Is there a gap in a qutrit chain with the moves 00 ↔ 21 and 01 ↔ 10?

Each site of an infinite chain has the states |0⟩, |1⟩, |2⟩, and H = Σhᵢ, where hᵢ acts on 2 consecutive sites as 2P₁ + 3P₂ + P₃, with orthogonal projectors on
P₁: 2|00⟩ − |21⟩
P₂: |01⟩ − 2|10⟩
P₃: the span of |12⟩, |22⟩
Bound Δ, the infimum of the positive spectrum over all finite defects and domain walls between zero-energy states.

All bounds are rounded outwards (lower ones down, upper ones up). The percentage width comes from the printed bounds, as does the percentage after “at least”, which is rounded down.

The moves conserve the count N(1) − N(2). Up to period 3, the repeating patterns on which no term acts are 1 and 02.

Upper bounds. H maps a finite defect in such patterns only to other shapes and positions of it, and any positive level among these is at least Δ (z is the Bloch phase per step, tried at ±1). A search of hundreds of defects for low levels gave these examples:
- …111 20 0202… and …111 221 2020… form a closed class, which stays in place. On it 5H = [[13,−4], [−4,17]]. Here the lowest level is (15 − 2√5)/5 ≤ 2.106.
- …2020 0202… and …0202 21 2020… form a closed class, which stays in place. On it 5H = [[8,−4], [−4,12]]. Here the lowest level is (10 − 2√5)/5 ≤ 1.106.
- …111 0 111… only hops, in steps of 1. On it 5H = 15 − 6z − 6z⁻¹. At z = 1 this is 3/5.
- …2020 111… reaches more than 1000 shapes. Keeping 3, 10, 40, 200, 1000 of them, always adding the narrowest neighbour (widths up to 3, 4, 5, 7, 8), and minimizing ⟨H²⟩/⟨H⟩, which ignores zero modes, gives Δ ≤ 1.31, 0.271, 0.106, 0.0571, 0.0549.

On 3 sites, h₁+h₂ splits the strings on which it acts into connected classes:
000 021 201 210: [[16,−4,0,−4], [−4,2,0,0], [0,0,3,−6], [−4,0,−6,14]]/5, characteristic polynomial x(25x³ − 175x² + 312x − 60), eigenvalues 0, 0.218, 2.69, 4.10
001 010 100 121 211: [[11,−6,0,0,−4], [−6,15,−6,0,0], [0,−6,20,−4,0], [0,0,−4,7,0], [−4,0,0,0,2]]/5, characteristic polynomial 625x⁵ − 6875x⁴ + 25225x³ − 36125x² + 17454x − 144, eigenvalues 0.00840, 1.05, 1.56, 3.29, …
002 212 (and 1 more with this spectrum): [[8,−4], [−4,7]]/5, characteristic polynomial 5x² − 15x + 8, eigenvalues (15 − √65)/10, (15 + √65)/10
011 101 110: [[3,−6,0], [−6,15,−6], [0,−6,12]]/5, eigenvalues 0, 9/5, 21/5
012 102: [[8,−6], [−6,12]]/5, characteristic polynomial 5x² − 20x + 12, eigenvalues (10 − 2√10)/5, (10 + 2√10)/5
022 (and 3 more with this spectrum): 1
122 (and 1 more with this spectrum): 2

Lower bounds. Let εₘ be the least nonzero level of m consecutive terms with open ends. Terms more than 1 apart commute, so their products are ≥ 0, and ‖h‖ ≤ 3. Squaring the block and adding its translates, as Knabe did, then gives Δ ≥ (mεₘ − 3)/(m − 1), which no length below makes positive. More flexibly, a semidefinite program makes Σᵢⱼhᵢhⱼ/(m − |i − j|) − γΣhᵢ/m + Y⊗1 − 1⊗Y ≥ 0 on the block, where Y acts on the excited states of m − 1 terms, within each class of strings that they connect. Over all translates Y cancels and only distant products are missing, so H² ≥ γH and Δ ≥ γ.
m | largest matrix | εₘ ≥ | in the class of | unknowns in Y | γ | seconds
2 | 5 | 0.00839 | 001 | 4 | fails (≈ −1.9) | 0.02
3 | 12 | 0.00196 | 0001 | 39 | fails (≈ −0.047) | 0.04
4 | 30 | 0.00216 | 00011 | 251 | 0.0487 | 0.3
5 | 76 | 0.00220 | 000111 | 1551 | 0.0532 | 2
6 | 196 | 0.00220 | 0001111 | – | not run | 0.2

What mattered at m = 5. Each version of that inequality is limited by a worst block state (uncertified), whose products at distance 0, 1, … add up to about the best γ, in units of its energy. With Y = 0 it has 44, 53, 3, <1, ≈0% of its energy on successive terms, whereas Y forces equal shares.
version | % of its energy in the leading parts of h | products by distance | γ
Y = 0 | P₁: 46, P₂: 42, P₃: 12 | 2.301, −2.920, 0.096, 0.006, 0.0003 | none
no products beyond distance 1 | P₁: 89, P₂: 9, P₃: 2 | 2.068, −2.522 | none
full | P₁: 88, P₂: 10, P₃: 2 | 2.0848, −2.3996, 0.3539, 0.0130, 0.0013 | 0.0532

So 0.0532 ≤ Δ ≤ 0.0549, a width of 3.1% of the upper bound. The level ε₆ ≤ 0.00221, with 10, 51, 37, 2, <1, ≈0% of its energy on successive terms, lies at least 95% below Δ: the ends put it inside the bulk gap.